A bulk exciton with Rashba coupling in both bands

In effective atomic units, H = ½p² + 0.75(σ_xp_y − σ_yp_x) − 0.2(τ_xp_y − τ_yp_x) − 1/r describes the relative motion at zero total momentum, with Pauli matrices σ and τ for the two carriers and no exchange. Enclose E, the second level with J_z = L_z + (σ_z + τ_z)/2 = 0, even parity under x → −x combined with σ_xτ_x and even parity in z, in the 3D continuum.

Bounds are rounded outwards (lower ones down, upper ones up). Gaps and percentages come from the printed numbers.

The mirror parity makes the two helicities equal, so the couplings add. Without the attraction, H₀ has in this sector the lowest band ½p² − √((0.55p_y)² + (0.55p_x)²). Its minimum is at |p| = 0.55, where the energy is E₀ = −0.55²/2 = −0.15125. Below, a label (m, spin) stands for its normalized projection on the mirror sector, so that m = 0 with ↑↓ has the spinor (|↑↓⟩ + |↓↑⟩)/√2.

Giving 0.235p² to the attraction puts its second level in this sector, n = 2, at −0.125/0.47. Then the band of H₀ − 0.235p² starts at −0.55²/1.06 = −121/424. Together, E ≥ −0.5514.

To prove E ≥ ε, show that H − ε has at most one negative eigenvalue. For a share t of the kinetic energy, write H − ε = [t(p² + λ²)/2 − 1/r] + W. The bracket is diagonal in the Sturmians, which are Coulomb functions with the common exponent λ and ⟨1/r⟩ = 1. Its entries are tλn − 1, with n = radial nodes + ℓ + 1, so only the first few are negative. If W ≥ 0, then W ≥ WP(PWP)⁻¹PW for any projector P (Aronszajn), and with P on a few Sturmians that leaves a finite matrix.

Now P takes all Sturmians with n ≤ N. The upper bound is Rayleigh–Ritz's in the same shells, with its own λ, and both are checked in interval arithmetic.
N | functions | λ | t | lower | upper | gap/binding | seconds, given λ
2 | 3 | 0.95 | 0.41 | −0.45 | −0.12 | 1.9 | 0.008
3 | 6 | 0.85 | 0.37 | −0.374 | −0.277 | 0.56 | 0.008
5 | 15 | 0.85 | 0.306 | −0.3289 | −0.3185 | 0.061 | 0.01
7 | 28 | 0.85 | 0.298 | −0.32342 | −0.32273 | 0.0040 | 0.01
10 | 55 | 0.85 | 0.297 | −0.3230900 | −0.3230818 | 4.8e-5 | 0.02
14 | 105 | 0.85 | 0.29 | −0.323086637 | −0.323086620 | 9.9e-8 | 0.02
The binding energy obeys 0.171836620 ≤ E₀ − E ≤ 0.171836637, and relative gaps use its lower end. The earlier lower bound falls short of the best upper one by 133% (shared kinetic energy).

Keeping only the lowest angular momenta, at N = 10 and the same λ, with t searched afresh:
max ℓ | its weight in ψ at N = 14 (uncertified) | lower | upper
0 | 0.4837 | −0.44 | −0.12
1 | 0.4089 | −0.367 | −0.297
2 | 0.0772 | −0.339 | −0.3157
3 | 0.0243 | −0.3261 | −0.3216
4 | 0.0046 | −0.32367 | −0.32270

The best Ritz function's moments (uncertified) are ⟨1/r⟩ ≈ 0.304, ⟨r⟩ ≈ 4.44, ⟨σ_xp_y − σ_yp_x⟩ ≈ −0.622, ⟨τ_xp_y − τ_yp_x⟩ ≈ −0.622 and ⟨σ·τ⟩ ≈ 1.00.

Other levels, bounded the same way:
sector | level | lower | upper | level − E ≥ | ≤
J_z = 0, odd mirror parity, even in z | 1 | −1.16170 | −1.16166 | −0.83862 | −0.83857
J_z = 1, even in z | 1 | −1.04211 | −1.04209 | −0.71903 | −0.71900
J_z = 2, even in z | 1 | −0.74411 | −0.74408 | −0.42103 | −0.42099
J_z = 0, even mirror parity, even in z | 1 | −0.75389 | −0.75388 | −0.43081 | −0.43079

Varying a factor on the coupling:
factor | E₀ | binding at least | at most
0.3 | −0.01361 | 0.13558 | 0.13559
0.7 | −0.07411 | 0.15821 | 0.15822
1 | −0.15125 | 0.17183 | 0.17184
1.4 | −0.2965 | 0.18510 | 0.18511